A moment hierarchy for Cr₁₂V₃ as a gyroelongated triangular cupola

Sites 1…7, 9, 11, 13, 14, 15 are Cr³⁺ (s = 3/2); sites 8, 10, 12 are V⁴⁺ (s = 1/2). H = Σ J Sᵢ·Sⱼ over 33 bonds (model values, cm⁻¹):
J = 30 on 1–8, 2–8, 3–10, 4–10, 5–12, 6–12, 7–8, 7–12, 8–9, 9–10, 10–11, 11–12
J = 10 on 1–7, 1–13, 2–9, 2–13, 3–9, 3–14, 4–11, 4–14, 5–11, 5–15, 6–7, 6–15
J = 6 on 1–2, 1–6, 2–3, 3–4, 4–5, 5–6, 13–14, 13–15, 14–15
It has 1.3×10⁸ states and 6 site symmetries. Enclose its ground-state energy E₀.

Bounds are rounded outwards (lower ones down, upper ones up). Gaps and percentages come from the printed bounds.

Luttinger–Tisza. As a matrix, J + diag(μ) ⪰ 0 for μ = 21.5 on {1…6}, 19.3 on {7,9,11}, 186.9 on {8,10,12} and 23.1 on {13,14,15}. Then H + ½Σ μSᵢ² is a sum of squares, and E₀ ≥ −½Σ μ s(s+1) = −½(6×21.5×3.75 + 3×19.3×3.75 + 3×186.9×0.75 + 3×23.1×3.75) ≥ −690.64. With s² instead, unentangled states have ⟨H⟩ ≥ −358.32.

Or split H into solvable pieces and their symmetry images, and add up the minima. S(A) sums the spins on the sites A:
  26 S₈·S(1,2,7,9) ≥ −26×(1/2)×(6 + 1) = −91; likewise S₁₀·S(3,4,9,11) and S₁₂·S(5,6,7,11)
  3 S(1,2,13)² ≥ 3×(1/2)×(3/2) = 2.25; likewise S(3,4,14)² and S(5,6,15)²
  3 S(1,6,7)² ≥ 3×(1/2)×(3/2) = 2.25; likewise S(2,3,9)² and S(4,5,11)²
  2 S(1,7,8)² ≥ 2×(1/2)×(3/2) = 1.5; likewise S(2,8,9)², S(3,9,10)², S(4,10,11)², S(5,11,12)² and S(6,7,12)²
  4 S₁₃·S(1,2) ≥ −4×(3/2)×(3 + 1) = −24; likewise S₁₄·S(3,4) and S₁₅·S(5,6)
  3 S(13,14,15)² ≥ 3×(1/2)×(3/2) = 2.25
Pairs in several pieces get their full J: 6 + 4 = 10 on 1–7, 1–13; 26 + 4 = 30 on 1–8, 7–8 (and pairs equivalent by symmetry). Subtract the squares' s(s+1) terms, 12×0.75 + 87×3.75 = 335.25. So E₀ ≥ −3×91 + 3×2.25 + 3×2.25 + 6×1.5 − 3×24 + 2.25 − 335.25 = −655.5. Luttinger–Tisza's optimum would make 26 S₈·S(1,2,7,9) ≈ −121, below its minimum.

Matrix-product states of spin 1/2 keeping 10, 30, 100 and 300 multiplets (15 s) certify E₀ ≤ −430.44, −442.10, −445.13 and −445.34. From below, minimize ⟨H⟩ over moments that obey ⟨O†O⟩ ≥ 0 for O in a growing span of operators, and two commutator conditions that any ground state meets. Quadratics are Sᵢ·Sⱼ, Sᵢ×Sⱼ and the symmetric traceless tensors SᵢᵃSⱼᵇ (also with i = j). Gaps are relative to the best trial energy, −445.34:
  the identity and the 15 spins, which is Luttinger–Tisza with the best μ (22 moments, <0.1 s): E₀ ≥ −689.50, gap 55%
  + quadratics on the 33 bonds (321 moments, 0.2 s): E₀ ≥ −475.34, gap 6.7%
  + quadratics on 78 pairs within distance 2 (891 moments, 2 s): E₀ ≥ −468.13, gap 5.1%
  + quadratics on all 105 pairs (939 moments, 2 s): E₀ ≥ −465.41, gap 4.5%
  + ⟨[H, Sᵢ·Sⱼ×Sₖ]⟩ = 0 (939 moments, 2 s): E₀ ≥ −464.06, gap 4.2%
  + ⟨[O†, [H, O]]⟩ ≥ 0 (939 moments, 10 s): E₀ ≥ −462.46, gap 3.8%
So −30.831 ≤ E₀/15 ≤ −29.689. Entanglement gains at least −358.32 + 445.34 = 87.02 cm⁻¹, and the enclosure's width, 17.12, is 20% of that.

The quadratics gain 224.09 in reaching −465.41. That bound falls to −474.58 (4% of the gain lost) without Sᵢ·Sⱼ, falls to −488.29 (10% of the gain lost) without Sᵢ×Sⱼ and falls to −465.63 (under 1% of the gain lost) without the tensors.

Uncertified mean ⟨Sᵢ·Sⱼ⟩ in the last relaxation (trial state in brackets), for 42 of the 105 pairs:
  distance 1: 0.80 (0.44) on 3 pairs like 1–2, −2.15 (−2.03) on 3 pairs like 1–6, −0.94 (−0.96) on 6 pairs like 1–7, −0.56 (−0.61) on 6 pairs like 1–8, −2.47 (−2.24) on 6 pairs like 1–13, −0.62 (−0.51) on 6 pairs like 7–8, −1.23 (−1.23) on 3 pairs like 13–14
  distance 2: −0.90 (−0.91) on 6 pairs like 1–3
  distance 3: 0.92 (1.21) on 3 pairs like 1–4
The pieces' gap of 47% arises as the trial state's unrounded correlations give 26 S₈·S(1,2,7,9) ≈ −59 against −91, 3 S(1,2,13)² ≈ 9.5 against 2.25, 3 S(1,6,7)² ≈ 10.0 against 2.25, 2 S(1,7,8)² ≈ 8.2 against 1.5, 4 S₁₃·S(1,2) ≈ −17.9 against −24 and 3 S(13,14,15)² ≈ 11.6 against 2.25.

With ⟨H⟩ at most the trial energy, quadratics and commutators certify that in any ground state ⟨Sᵢ·Sⱼ⟩, averaged over the 3 pairs like 1–2, is in [−0.98, 2.09], which leaves its sign open. Likewise S(S+1) ≤ 23.5, so the total spin is at most 7/2.